A sum of squares for a cluster–Ising model on the complete bipartite graph of 3 + 4 sites

Each site has a spin ½ with Pauli matrices X, Y, Z, and a string is a product of these. Enclose the lowest eigenvalue E₀ of
  (a) H = −X₁Z₄Z₅Z₆Z₇ − X₂Z₄Z₅Z₆Z₇ − X₃Z₄Z₅Z₆Z₇ − Z₁Z₂Z₃X₄ − Z₁Z₂Z₃X₅ − Z₁Z₂Z₃X₆ − Z₁Z₂Z₃X₇ − Y₁Y₄ − Y₁Y₅ − Y₁Y₆ − Y₁Y₇ − Y₂Y₄ − Y₂Y₅ − Y₂Y₆ − Y₂Y₇ − Y₃Y₄ − Y₃Y₅ − Y₃Y₆ − Y₃Y₇
  (b) H = −2X₁Z₄Z₅Z₆Z₇ − 2X₂Z₄Z₅Z₆Z₇ − 2X₃Z₄Z₅Z₆Z₇ − Z₁Z₂Z₃X₄ − Z₁Z₂Z₃X₅ − 2Z₁Z₂Z₃X₆ − Z₁Z₂Z₃X₇ + Z₁Z₄ + Z₁Z₅ + 2Z₁Z₆ + Z₁Z₇ + Z₂Z₄ + Z₂Z₅ + 2Z₂Z₆ + Z₂Z₇ + Z₃Z₄ + Z₃Z₅ + 2Z₃Z₆ + Z₃Z₇

Bounds are rounded outwards (lower ones down, upper ones up). Unless stated otherwise, percentages come from the rounded numbers as printed.

(a) Giving each term its own lowest eigenvalue, E₀ ≥ −19. The aim is to write the energy as a constant plus squares A†A, whose means cannot be negative. H is unchanged by the site permutations (4 5 6 7), (1 2), (1 3) and (4 5). Average the ground state over the group that these generate, and write ≃ between operators that then have equal means. Then H ≃ −3X₁Z₄Z₅Z₆Z₇ − 4Z₁Z₂Z₃X₄ − 12Y₁Y₄. In A†A, two strings with real coefficients leave a cross term only if they commute, and a relative factor i reverses that. Take
  A₁ = 12 − 2Z₁Z₂Z₃X₅ − 2Z₁Z₂Z₃X₆ − 2Z₁Z₂Z₃X₇ − 3Y₂Y₄ − 6Y₃Y₄ + 2X₂ − 4X₃ + 4iZ₃Y₄
    A₁†A₁ = 237 − 48Z₁Z₂Z₃X₅ − 48Z₁Z₂Z₃X₆ − 48Z₁Z₂Z₃X₇ − 72Y₂Y₄ − 176Y₃Y₄ + 48X₂ − 48X₃ + 8X₅X₆ + 8X₅X₇ + 8X₆X₇ + 36Y₂Y₃ + 24Y₂X₃Y₄ − 24X₂Y₃Y₄ − 16X₂X₃ ≃ 237 − 144Z₁Z₂Z₃X₄ − 248Y₁Y₄ + 24X₄X₅ + 36Y₁Y₂ − 16X₁X₂
  A₂ = 9 − 4X₁Z₄Z₅Z₆Z₇ − 2X₂Z₄Z₅Z₆Z₇ − 8Y₃Y₆
    A₂² = 165 − 72X₁Z₄Z₅Z₆Z₇ − 36X₂Z₄Z₅Z₆Z₇ − 144Y₃Y₆ + 16X₁X₂ ≃ 165 − 108X₁Z₄Z₅Z₆Z₇ − 144Y₁Y₄ + 16X₁X₂
  A₃ = X₄ − 5X₅ + X₆ + X₇ + 2iY₂Z₅ + 2iY₃Z₅
    A₃†A₃ = 36 − 10X₄X₅ + 2X₄X₆ + 2X₄X₇ − 10X₅X₆ − 10X₅X₇ − 20Y₂Y₅ − 20Y₃Y₅ + 2X₆X₇ + 8Y₂Y₃ ≃ 36 − 24X₄X₅ − 40Y₁Y₄ + 8Y₁Y₂
Let W = A₁†A₁ + A₂² + A₃†A₃, and compare it with the energy term by term:
operator | coefficient in W | in 36H
X₁Z₄Z₅Z₆Z₇ | −108 | −108
Z₁Z₂Z₃X₄ | −144 | −144
Y₁Y₄ | −248 − 144 − 40 = −432 | −432
X₄X₅ | 24 − 24 = 0 | 0
Y₁Y₂ | 36 + 8 = 44 | 0
X₁X₂ | −16 + 16 = 0 | 0
1 | 237 + 165 + 36 = 438 | 0
So 36H ≃ W − 438 − 44Y₁Y₂. As ⟨W⟩ ≥ 0 and no string's mean exceeds 1 in size, E₀ ≥ (−438 − 44)/36 = −241/18 ≥ −13.3889.

For an upper bound, take the uniform mixture with Y₃Y₄ = Y₁Y₅ = Y₃Y₅ = Y₁Y₆ = Y₁Y₇ = Y₂Y₇ = 1. Only products of the fixed strings have nonzero means, so ⟨X₁Z₄Z₅Z₆Z₇⟩ = ⟨X₂Z₄Z₅Z₆Z₇⟩ = ⟨X₃Z₄Z₅Z₆Z₇⟩ = ⟨Z₁Z₂Z₃X₄⟩ = ⟨Z₁Z₂Z₃X₅⟩ = ⟨Z₁Z₂Z₃X₆⟩ = ⟨Z₁Z₂Z₃X₇⟩ = 0, ⟨Y₁Y₄⟩ = ⟨Y₂Y₄⟩ = ⟨Y₂Y₅⟩ = ⟨Y₂Y₆⟩ = ⟨Y₃Y₆⟩ = ⟨Y₃Y₇⟩ = 1. This gives ⟨H⟩ = −1 − 1 − 1 − 1 − 1 − 1 − 1 − 1 − 1 − 1 − 1 − 1 = −12.

Hence −13.3889 ≤ E₀ ≤ −12, a gap of 12% of the trial energy's depth below the spectrum's mean (at 0). Numerically (uncertified) E₀ ≈ −12.4575, so the lower bound has 67% of the slack. Of the unrounded lower bound's slack in the ground state, in shares rounded to add up, the squares in turn hold 45%, 37%, 14%, and the leftover terms 4%.

(b) Term by term, E₀ ≥ −26. H is unchanged by the site permutations (1 2 3), (1 2), (4 5) and (4 7). Average the ground state over the group that these generate, and write ≃ between operators that then have equal means. Then H ≃ −6X₁Z₄Z₅Z₆Z₇ − 3Z₁Z₂Z₃X₄ − 2Z₁Z₂Z₃X₆ + 9Z₁Z₄ + 6Z₁Z₆. Take
  A₁ = 6 − 3X₂Z₄Z₅Z₆Z₇ + 8Z₂Z₆ − 3iZ₁Z₃Y₆ + 3Z₁Z₂
    A₁†A₁ = 127 − 36X₂Z₄Z₅Z₆Z₇ + 96Z₂Z₆ + 36Z₁Z₂ + 18Z₁X₂Z₃Z₄Z₅X₆Z₇ − 48Z₁Z₂Z₃X₆ + 48Z₁Z₆ ≃ 127 − 36X₁Z₄Z₅Z₆Z₇ + 144Z₁Z₆ + 36Z₁Z₂ + 18Z₁Z₂X₃Z₄Z₅X₆Z₇ − 48Z₁Z₂Z₃X₆
  A₂ = 6 − 3X₁Z₄Z₅Z₆Z₇ + 6Z₁Z₄ − 2iZ₂Z₃Y₄ − iZ₁Z₃Y₅ + iZ₂Z₃Y₅ − iZ₁Z₂Y₆ + iZ₂Z₃Y₆ − iZ₁Z₃Y₇ + iZ₂Z₃Y₇
    A₂†A₂ = 91 − 36X₁Z₄Z₅Z₆Z₇ + 72Z₁Z₄ + 12X₁Z₂Z₃X₄Z₅Z₆Z₇ − 6X₁Z₂Z₃Z₄X₅Z₆Z₇ − 6X₁Z₂Z₃Z₄Z₅X₆Z₇ − 6X₁Z₂Z₃Z₄Z₅Z₆X₇ − 24Z₁Z₂Z₃X₄ + 4Z₁Z₂Y₄Y₅ − 4Y₄Y₅ + 4Z₁Z₃Y₄Y₆ − 4Y₄Y₆ + 4Z₁Z₂Y₄Y₇ − 4Y₄Y₇ − 4Z₁Z₂ + 2Z₂Z₃Y₅Y₆ − 2Z₁Z₂Y₅Y₆ + 4Y₅Y₇ − 4Z₁Z₂Y₅Y₇ − 2Z₁Z₃Y₅Y₆ + 2Y₅Y₆ − 2Z₁Z₃ + 2Z₂Z₃Y₆Y₇ − 2Z₁Z₃Y₆Y₇ − 2Z₁Z₂Y₆Y₇ + 2Y₆Y₇ ≃ 91 − 36X₁Z₄Z₅Z₆Z₇ + 72Z₁Z₄ − 6Z₁Z₂X₃Z₄Z₅X₆Z₇ − 24Z₁Z₂Z₃X₄ + 4Z₁Z₂Y₄Y₅ − 4Y₄Y₅ − 6Z₁Z₂
  A₃ = Z₁Z₂Y₄ − Z₂Z₃Y₄ + Z₁Z₂Y₅ − Z₂Z₃Y₅
    A₃² = 4 − 4Z₁Z₃ + 4Y₄Y₅ − 4Z₁Z₃Y₄Y₅ ≃ 4 − 4Z₁Z₂ + 4Y₄Y₅ − 4Z₁Z₂Y₄Y₅
Let W = A₁†A₁ + 3A₂†A₂ + 3A₃²:
operator | in W | in 24H
X₁Z₄Z₅Z₆Z₇ | −36 + 3·(−36) = −144 | −144
Z₁Z₂Z₃X₄ | 3·(−24) = −72 | −72
Z₁Z₂Z₃X₆ | −48 | −48
Z₁Z₄ | 3·72 = 216 | 216
Z₁Z₆ | 144 | 144
Z₁Z₂ | 36 + 3·(−6) + 3·(−4) = 6 | 0
Z₁Z₂X₃Z₄Z₅X₆Z₇ | 18 + 3·(−6) = 0 | 0
Z₁Z₂Y₄Y₅ | 3·4 + 3·(−4) = 0 | 0
Y₄Y₅ | 3·(−4) + 3·4 = 0 | 0
1 | 127 + 3·91 + 3·4 = 412 | 0
So 24H ≃ W − 412 − 6Z₁Z₂. Thus E₀ ≥ (−412 − 6)/24 = −209/12 ≥ −17.4167.

For an upper bound, take these blocks side by side (unnormalized, with Z = 1 on ↑):
  |↑↑↑⟩ + 7|↓↑↑⟩ − |↓↑↓⟩ − |↓↓↑⟩ on sites 1, 4 and 7, with ⟨Z₁⟩ = −25/26, ⟨Z₄⟩ = ⟨Z₇⟩ = 25/26, ⟨Z₁X₄⟩ = ⟨Z₁X₇⟩ = ⟨X₁Z₄Z₇⟩ = 7/26, ⟨Z₁Z₄⟩ = ⟨Z₁Z₇⟩ = −12/13, ⟨Z₄Z₇⟩ = 12/13
  |↑⟩ + 6|↓⟩ on site 2, with ⟨X₂⟩ = 12/37, ⟨Z₂⟩ = −35/37
  |↑↑↑⟩ + 7|↓↑↑⟩ − |↓↑↓⟩ − |↓↓↑⟩ on sites 3, 5 and 6, with ⟨Z₃⟩ = −25/26, ⟨Z₅⟩ = ⟨Z₆⟩ = 25/26, ⟨Z₃X₅⟩ = ⟨Z₃X₆⟩ = ⟨X₃Z₅Z₆⟩ = 7/26, ⟨Z₃Z₅⟩ = ⟨Z₃Z₆⟩ = −12/13, ⟨Z₅Z₆⟩ = 12/13
A term's mean is the product of its parts' means in the blocks. This gives ⟨H⟩ = −2·(7/26)·(12/13) − 2·(12/37)·(12/13)·(12/13) − 2·(7/26)·(12/13) − (7/26)·(−35/37)·(−25/26) − (−25/26)·(−35/37)·(7/26) − 2·(−25/26)·(−35/37)·(7/26) − (7/26)·(−35/37)·(−25/26) − 12/13 + (−25/26)·(25/26) + 2·(−25/26)·(25/26) − 12/13 + (−35/37)·(25/26) + (−35/37)·(25/26) + 2·(−35/37)·(25/26) + (−35/37)·(25/26) + (−25/26)·(25/26) − 12/13 + 2·(−12/13) + (−25/26)·(25/26) = −7964/481 ≤ −16.5571.

Hence −17.4167 ≤ E₀ ≤ −16.5571, a gap of 5.2% of the trial energy's depth below the spectrum's mean (at 0). Numerically E₀ ≈ −17.0796, so the upper bound has 61% of the slack. The squares hold 32%, 33%, 22%, and the leftover terms 13%.